Sum-rule bounds on the π polarizability of 4-borylaniline

4-Borylaniline, C₆H₈BN, is the planar ring C(NH₂)–CH–CH–C(BH₂)–CH–CH, numbered 1 to 6 in that order, with N7 on C1 and B8 on C4. The ring atoms lie on a circle in the yz plane, with z pointing from its centre to C1 and numbers increasing from +z towards +y, and outside bonds are radial (120° angles within substituents). Its bonds, and their symmetric copies, are C1–C2 = 1.42, C2–C3 = 1.39, C3–C4 = 1.42, C1–N7 = 1.37, C4–B8 = 1.53, N–H = 1.01, C–H = 1.09 and B–H = 1.19 Å. Ĥ is the Coulomb Hamiltonian of 8 π electrons (48 more are frozen) in 8 orbitals: π₁² π₂² π₃² π₄² of Hartree–Fock (RHF) in cc-pVDZ, and the 4 virtual π combinations closest to the STO-3G space. Its rounded integrals define a finite-basis problem, not the continuum one. Energies are in Eh, with totals counted from E(RHF) = −311.017 Eh. The Fock levels are π₁ −0.538 (36% on N7), π₂ −0.445 (36% on N7), π₃ −0.341 (27% each on C2 and C6), π₄ −0.290 (29% on C4), π₅ 0.173 (45% on B8), π₆ 0.246 (27% each on C3 and C5), π₇ 0.329 (38% on B8) and π₈ 0.485 (24% on C4). Percentages are uncertified weights of orbitals on atoms and, below, of vectors in excitations i → a of the RHF determinant (only the largest are listed).

ψ is the lowest of 924 ¹A₁ states (in C₂v). An excited state n, at ω above it, has strength s = |⟨n|Z|ψ⟩|², where Z sums the electrons' coordinates. Bound α_zz = 2Σs/ω, and likewise α_yy, in atomic units, from the sums m_k = Σsωᵏ, which are expectation values in ψ, and a sharp floor under ω. Bounds are rounded outwards. Widths are taken from the printed bounds; other table entries, intermediate steps and diagnostics use unrounded values.

Z takes ψ into 923 excited ¹A₁ states, as 63% π₄ → π₅ and 23% π₃ → π₆. The lowest (82% π₄ → π₅) has ω ≥ Δ = 0.262. Both ψ and Δ come from an untimed diagonalization, and are then verified. The sums are m₀ = 8.79137, m₁ = 2.89816, m₂ = 1.04051 and m₃ = 0.421599. Putting every ω at Δ gives Unsöld's α_zz ≤ 2m₀/Δ = 17.583/0.262 ≈ 67.2. The mean is a₁ = m₁/m₀ = 0.32966, so by convexity α_zz ≥ 17.583/0.32966 ≈ 53.3. With the variance b₁² = m₂/m₀ − a₁² ≈ 0.00968, the worst case is a 2×2 matrix with elements a₁, b₁ and a* that has one level at Δ. That needs a* = 0.262 + 0.00968/(0.32966 − 0.262) ≈ 0.4051, so α_zz ≤ 17.583/(0.32966 − 0.00968/0.4051) ≈ 57.6. From m₃ the true element is a₂ ≈ 0.5938, and 17.583/(0.32966 − 0.00968/0.5938) ≈ 56.11 is a lower bound again. In general the sums through m_2k fix k Lanczos steps, and α_zz = 2m₀/(a₁ − b₁²/(a₂ − b₂²/…)). As the derivatives of 1/ω alternate in sign, this is too low when cut off after a_k (Gauss), and too high when closed by the a* that puts a pole at Δ (Radau):
k | a_k | b_k | a* | α_zz ≥ | ≤ | width/middle
1 | 0.3297 | 0.09839 | 0.4051 | 53.3 | 57.6 | 7.8%
2 | 0.5938 | 0.3105 | 0.7727 | 56.11 | 56.90 | 1.4%
3 | 0.9607 | 0.3675 | 0.9808 | 56.71 | 56.84 | 0.23%
4 | 1.218 | 0.4035 | 0.9481 | 56.808 | 56.828 | 0.035%
5 | 1.309 | 0.5898 | 1.227 | 56.8217 | 56.8261 | 0.0077%

The 5 steps take 5 ms. At k = 2, Gauss puts the rounded strengths 7.921 at 0.297 and 0.871 at 0.626, and Radau 5.336 at 0.262, 3.388 at 0.423 and 0.068 at 1.012. The uncertified spectrum's main lines are 5.11 at 0.262 (82% π₄ → π₅), 0.303 at 0.345 (31% π₂ → π₅) and 2.62 at 0.407 (60% π₃ → π₆). Radau's pole at Δ gives 72% of its bound, and the real level 69% of α_zz. The upper side has 9.2% of the unrounded slack. The oscillator strengths sum to 2m₁ = 5.80, against 8 active electrons.

Y takes ψ into 840 excited ¹B₂ states, as 40% π₄ → π₆, 23% π₃ → π₅ and 20% π₃ → π₇. The lowest (39% π₃ → π₅) has ω ≥ Δ = 0.234. Here m₀ = 4.202, so α_yy ≤ 8.405/0.234 ≈ 36.0, and then:
k | a_k | b_k | a* | α_yy ≥ | ≤ | width/middle
1 | 0.4248 | 0.09476 | 0.2811 | 19.7 | 21.4 | 8.3%
2 | 0.7179 | 0.3038 | 0.4452 | 20.38 | 20.64 | 1.3%
3 | 0.8797 | 0.3532 | 0.5210 | 20.490 | 20.542 | 0.25%

By each table's last row, the difference α_zz − α_yy lies in [36.2797, 36.3361], and its sign is settled at k = 1. At a frequency ν < 0.262, 2/ω becomes 1/(ω − ν) + 1/(ω + ν). At k = 5, the ν² coefficient of α_zz lies in [676.09, 677.00], and α_zz(ν) in:
ν | k = 1 | k = 2 | k = 5
0.079 | [56.5, 62.5] | [60.2, 61.6] | [61.421, 61.434]
0.16 | [69.7, 86.2] | [78.1, 83.9] | [83.22, 83.36]
0.24 | [113, 300] | [156, 277] | [259, 271]